Sharing out the kinetic energy in Li₂HeH₆¹³⁺ as a centred hexagonal bipyramid

Nucleus 1 (charge 2) is at (0,0,0); nuclei 2–7 (charge 1) are at height z = 0, 0.8 from the z axis, at azimuths 0°, 60°, …, 300°; nucleus 8 (charge 3) is at (0,0,0.8); nucleus 9 (charge 3) is at (0,0,−0.8). They are held fixed. An electron in ℝ³, at distances r₁, …, r₉ from them, has H = −½Δ − 2/r₁ − 1/r₂ − … − 1/r₇ − 3/r₈ − 3/r₉ in atomic units. How well do fragments of fewer than 9 nuclei bound its ground energy E from below?

Bounds are rounded outwards (lower ones down, upper ones up). Gaps, and the percentages of them closed, come from the printed bounds.

The point group D₆h makes the sites within {2–7} and {8,9} equivalent. The distances are
site | to 1 | to 2–7 | to 8,9
1 | – | 0.8 (×6) | 0.8 (×2)
2 | 0.8 | 0.8 (×2), 1.39 (×2), 1.6 | 1.13 (×2)
8 | 0.8 | 1.13 (×6) | 1.6

If H is an average of Hamiltonians with charges on fewer sites, E is at least the average of their ground energies, since H's ground state is a trial state for each of these fragments. If each fragment's weight is shared among its images under D₆h, it's enough to match the total charges 2 on {1}, 6 on {2–7} and 6 on {8,9}. Single atoms do best with charge 14 each and the weights 1/7, 3/7 and 3/7, which gives E ≥ −98. For more sites, a search with linear programs picks weights, and charges in steps of 1. Beyond pairs it skips some sets of sites, favouring the most spread out. Pairs are certified in spheroidal coordinates, larger fragments by Birman–Schwinger.

With nearest-neighbour pairs:
−½Δ − 3/r₁ − 9/r₈ (sites 0.8 apart) ≥ −44.26, weight 2/3
−½Δ − 9/r₂ − 9/r₃ (sites 0.8 apart) ≥ −52.14, weight 1/3
The charges add up: (2/3)(3) = 2 on {1}; (1/3)(18) = 6 on {2–7}; (2/3)(9) = 6 on {8,9}. So E ≥ −(2/3)(44.26) − (1/3)(52.14) ≥ −46.89.

With all pairs:
−½Δ − 7/r₁ − 7/r₂ (sites 0.8 apart) ≥ −34.04, weight 2/7
−½Δ − 7/r₂ − 7/r₅ (sites 1.6 apart) ≥ −28.89, weight 2/7
−½Δ − 7/r₈ − 7/r₉ (sites 1.6 apart) ≥ −28.89, weight 3/7
The charges add up: (2/7)(7) = 2 on {1}; (2/7)(7) + (2/7)(14) = 6 on {2–7}; (3/7)(14) = 6 on {8,9}. So E ≥ −(2/7)(34.04) − (2/7)(28.89) − (3/7)(28.89) ≥ −30.37.

With triples:
−½Δ − 4/r₁ − 5/r₈ − 5/r₉ (sites 0.8, 0.8, 1.6 apart) ≥ −21.94, weight 1/2
−½Δ − 4/r₂ − 4/r₄ − 4/r₆ (sites 1.39, 1.39, 1.39 apart) ≥ −14.42, weight 1/6
−½Δ − 5/r₂ − 5/r₄ − 5/r₆ ≥ −20.17, weight 7/30
−½Δ − 5/r₂ − 5/r₈ − 5/r₉ (sites 1.13, 1.13, 1.6 apart) ≥ −21.66, weight 1/10
The charges add up: (1/2)(4) = 2 on {1}; (1/6)(12) + (7/30)(15) + (1/10)(5) = 6 on {2–7}; (1/2)(10) + (1/10)(10) = 6 on {8,9}. So E ≥ −(1/2)(21.94) − (1/6)(14.42) − (7/30)(20.17) − (1/10)(21.66) ≥ −20.25.

With quadruples:
−½Δ − 3/r₁ − 4/r₂ − 4/r₄ − 4/r₆ (sites 0.8, 0.8, 0.8, 1.39, 1.39, 1.39 apart) ≥ −20.09, weight 10/51
−½Δ − 3/r₁ − 3/r₂ − 4/r₈ − 4/r₉ (sites 0.8, 0.8, 0.8, 1.13, 1.13, 1.6 apart) ≥ −19.08, weight 8/17
−½Δ − 3/r₂ − 3/r₅ − 3/r₈ − 3/r₉ (sites 1.6, 1.13, 1.13, 1.13, 1.13, 1.6 apart) ≥ −13.11, weight 11/51
−½Δ − 4/r₂ − 4/r₅ − 4/r₈ − 4/r₉ ≥ −18.93, weight 2/17
The charges add up: (10/51)(3) + (8/17)(3) = 2 on {1}; (10/51)(12) + (8/17)(3) + (11/51)(6) + (2/17)(8) = 6 on {2–7}; (8/17)(8) + (11/51)(6) + (2/17)(8) = 6 on {8,9}. So E ≥ −(10/51)(20.09) − (8/17)(19.08) − (11/51)(13.11) − (2/17)(18.93) ≥ −17.98.

All 9 nuclei together, with 19 Sturmian shells each, give −16.6545 ≤ E ≤ −16.6462 in 3.2 s. Gaps are measured from −16.6462.
fragments | site sets tried | lower | gap/(−E) | previous gap closed | added time
atoms | 3 | −98 | 489% | – | –
nearest-neighbour pairs | 3 | −46.89 | 182% | 63% | 0.3 s
all pairs | 7 | −30.37 | 82% | 55% | 0.1 s
triples | 7 | −20.25 | 22% | 74% | 5.4 s
quadruples | 8 | −17.98 | 8.0% | 63% | 10 s

By weight, the chosen pairs are 1.37 apart, against 1.10 over all 36 pairs. Searching again without one pair and its equivalents takes −30.37 to −31.47 for {8,9}, −30.57 for {2,5} and −30.37 for {1,2}. The pair bound lets each fragment choose its own state, with these uncertified moments:
state | ⟨−½Δ⟩ | ⟨1/r⟩ at 1 | ⟨1/r⟩ at 2–7 | ⟨1/r⟩ at 8,9
{1,2}, charges 7, 7 | 22.1 | 4.01 | 4.01 | –
{2,5}, charges 7, 7 | 24.4 | – | 3.81 | –
{8,9}, charges 7, 7 | 24.4 | – | – | 3.81
all 9 | 3.7 | 2.44 | 1.17 | 1.41
On average they pay 23.7 of kinetic energy for 54.1 of attraction, where the real state pays 3.7 for 20.3.

The nuclei repel by at least 81.14, so the −46.89 from nearest-neighbour pairs, unlike the atoms' bound, puts this geometry above −4.5, the energy of Li²⁺ and 8 distant bare nuclei.